A particle in a polyiamond of 37 triangles

·· ·· ▲A ▼B ▲C ▼D ▲E ·· ··
▼F ▲G ▼H ▲I ▼J ▲K ▼L ▲M ▼N
▲O ▼P ▲Q ▼R ▲S ▼T ▲U ▼V ▲W
▼X ▲Y ▼Z ▲a ▼b ▲c ▼d ▲e ▼f
·· ▼g ▲h ▼i ·· ▼j ▲k ·· ··

These equilateral triangles of side 1 are joined along their common edges. Bound the lowest eigenvalue λ₁ of the continuum −∇² with hard walls. Which corners limit the accuracy?

Bounds are rounded outwards (lower ones down, upper ones up), and the tabulated levels μ are rounded down. Gaps come from the printed bounds.

The area is 37√3/4, so Faber–Krahn gives λ₁ ≥ 1.134. Along the three lattice directions, chord lengths ℓ are at most (5, 5, 5) in I, R, S and b; (5, 5, 4) in H, J, K, L, Q, T, Z, a and c; (5, 4, 4) in G, M, P, U, V and d. Each chord costs at least π²/ℓ², |∇ψ|² is 2/3 of the three squared derivatives' sum, and no triangle, listed or not, has a smaller Σ1/ℓ² than the first, so λ₁ ≥ (2π²/3)(1/25 + 1/25 + 1/25) ≥ 0.7895.

Crouzeix–Raviart functions are linear on each triangle and match only at edge midpoints. Their lowest level μ obeys μu = 16u − 4s, where s sums u over the other edges of an edge's two triangles. By Collatz–Wielandt, the largest s/u for any positive u on the 46 inner edges bounds μ from below:

edge | u | s | s/u ≤
AB | 18 | 37 + 29 = 66 | 3.667
AH | 37 | 18 + 49 + 70 = 137 | 3.703
BC | 29 | 18 + 29 + 59 = 106 | 3.656
CD | 29 | 29 + 59 + 18 = 106 | 3.656
CJ | 59 | 29 + 29 + 81 + 80 = 219 | 3.712
DE | 18 | 29 + 36 = 65 | 3.612
EL | 36 | 18 + 68 + 47 = 133 | 3.695
FG | 27 | 49 + 48 = 97 | 3.593
GH | 49 | 37 + 27 + 48 + 70 = 182 | 3.715
GP | 48 | 27 + 49 + 35 + 66 = 177 | 3.688
HI | 70 | 37 + 49 + 81 + 91 = 258 | 3.686
IJ | 81 | 59 + 70 + 91 + 80 = 300 | 3.704
IR | 91 | 70 + 81 + 88 + 98 = 337 | 3.704
JK | 80 | 59 + 81 + 68 + 88 = 296 | 3.700
KL | 68 | 36 + 80 + 88 + 47 = 251 | 3.692
KT | 88 | 80 + 68 + 96 + 82 = 326 | 3.705
LM | 47 | 36 + 68 + 25 + 44 = 173 | 3.681
MN | 25 | 47 + 44 = 91 | 3.640
MV | 44 | 47 + 25 + 59 + 31 = 162 | 3.682
OP | 35 | 48 + 16 + 66 = 130 | 3.715
OX | 16 | 35 + 24 = 59 | 3.688
PQ | 66 | 48 + 35 + 88 + 72 = 243 | 3.682
QR | 88 | 91 + 66 + 72 + 98 = 327 | 3.716
QZ | 72 | 66 + 88 + 49 + 63 = 266 | 3.695
RS | 98 | 91 + 88 + 96 + 89 = 364 | 3.715
ST | 96 | 88 + 98 + 89 + 82 = 357 | 3.719
Sb | 89 | 98 + 96 + 70 + 67 = 331 | 3.720
TU | 82 | 88 + 96 + 59 + 62 = 305 | 3.720
UV | 59 | 44 + 82 + 62 + 31 = 219 | 3.712
Ud | 62 | 82 + 59 + 54 + 35 = 230 | 3.710
VW | 31 | 44 + 59 + 12 = 115 | 3.710
Wf | 12 | 31 + 13 = 44 | 3.667
XY | 24 | 16 + 49 + 23 = 88 | 3.667
YZ | 49 | 72 + 24 + 23 + 63 = 182 | 3.715
Yg | 23 | 24 + 49 + 10 = 83 | 3.609
Za | 63 | 72 + 49 + 70 + 40 = 231 | 3.667
ab | 70 | 89 + 63 + 40 + 67 = 259 | 3.700
ai | 40 | 63 + 70 + 14 = 147 | 3.675
bc | 67 | 89 + 70 + 54 + 36 = 249 | 3.717
cd | 54 | 62 + 67 + 36 + 35 = 200 | 3.704
cj | 36 | 67 + 54 + 10 = 131 | 3.639
de | 35 | 62 + 54 + 13 = 129 | 3.686
ef | 13 | 12 + 35 = 47 | 3.616
gh | 10 | 23 + 14 = 37 | 3.700
hi | 14 | 40 + 10 = 50 | 3.572
jk | 10 | 36 | 3.600

So μ ≥ 16 − 4×305/82 = 46/41, from TU. Liu's bound 1/λ₁ ≤ 1/μ + (0.1893h)² allows for what such functions miss on triangles of side h. With h = 1 it gives λ₁ ≥ 1.078. From above, take a continuous piecewise linear ψ with these values on the lattice with h = 1/2, where dots lie on the wall:

             ·   ·   ·   ·   ·
           ·   4   6   6   4   ·
 ·   ·   ·   7  11  12  11   7   ·   ·   ·
   ·   3   9  14  17  17  13   8   3   ·
     ·   8  15  19  20  18  13   7   ·
   ·   6  13  18  20  19  16  11   5   ·
 ·   4   9  14  16  17  15  11   7   3   ·
   ·   5   9  11  11  10   8   5   3   ·
     ·   4   6   6   ·   3   ·   ·   ·
       ·   2   3   ·   ·   1   ·
         ·   ·   ·       ·   ·   ·

With Σψ² = 6877 and Σψψ′ = 18842 over neighbouring pairs, λ₁ ≤ 32(20631 − 18842)/(20631 + 18842) ≤ 1.451. On finer meshes, the same two methods give:

h | edges | μ | lower | upper | gap/upper | time
1/2 | 203 | 1.2929 | 1.278 | 1.441 | 11% | 10 ms
1/4 | 850 | 1.331 | 1.327 | 1.386 | 4.3% | 20 ms
1/8 | 3476 | 1.3464 | 1.345 | 1.368 | 1.7% | 50 ms
1/16 | 14056 | 1.3523 | 1.3520 | 1.3606 | 0.63% | 0.6 s (also bounding λ₂ to λ₅)

The finest mesh also proves λ₂ ≥ ρ = 2.98. For a normalized trial state u of energy Λ < ρ and a field σ with div σ = −Λu, let η² = ∫|σ − ∇u|². Lehmann–Goerisch gives 1/λ₁ ≤ 1/Λ + ρη²/(Λ²(ρ − Λ)).

degree | triangles | η² | lower | upper Λ | gap/upper | time
2 | 148 | 0.016 | 1.339 | 1.368 | 2.1% | 10 ms
4 | 148 | 0.00382 | 1.3516 | 1.35865 | 0.52% | 20 ms
2 | 284, graded | 0.00216 | 1.3542 | 1.3582 | 0.29% | 10 ms
4 | 420, graded | 1.83×10⁻⁵ | 1.356247 | 1.3562812 | 0.0025% | 40 ms

At a corner of angle θ, ψ grows as r to the power 180°/θ. With degree 4 and no grading, the small triangles that touch singular corners hold these shares of η²:

corner shared by | angle | exponent | share
abcij | 300° | 3/5 | 60.2%
cdejk | 300° | 3/5 | 21.5%
AFGH | 240° | 3/4 | 5.1%
FGOP | 240° | 3/4 | 4.6%
ELMN | 240° | 3/4 | 4.5%
MNVW | 240° | 3/4 | 3.6%
the other eight together | – | – | 0.2%

The rest of the mesh holds 0.3%.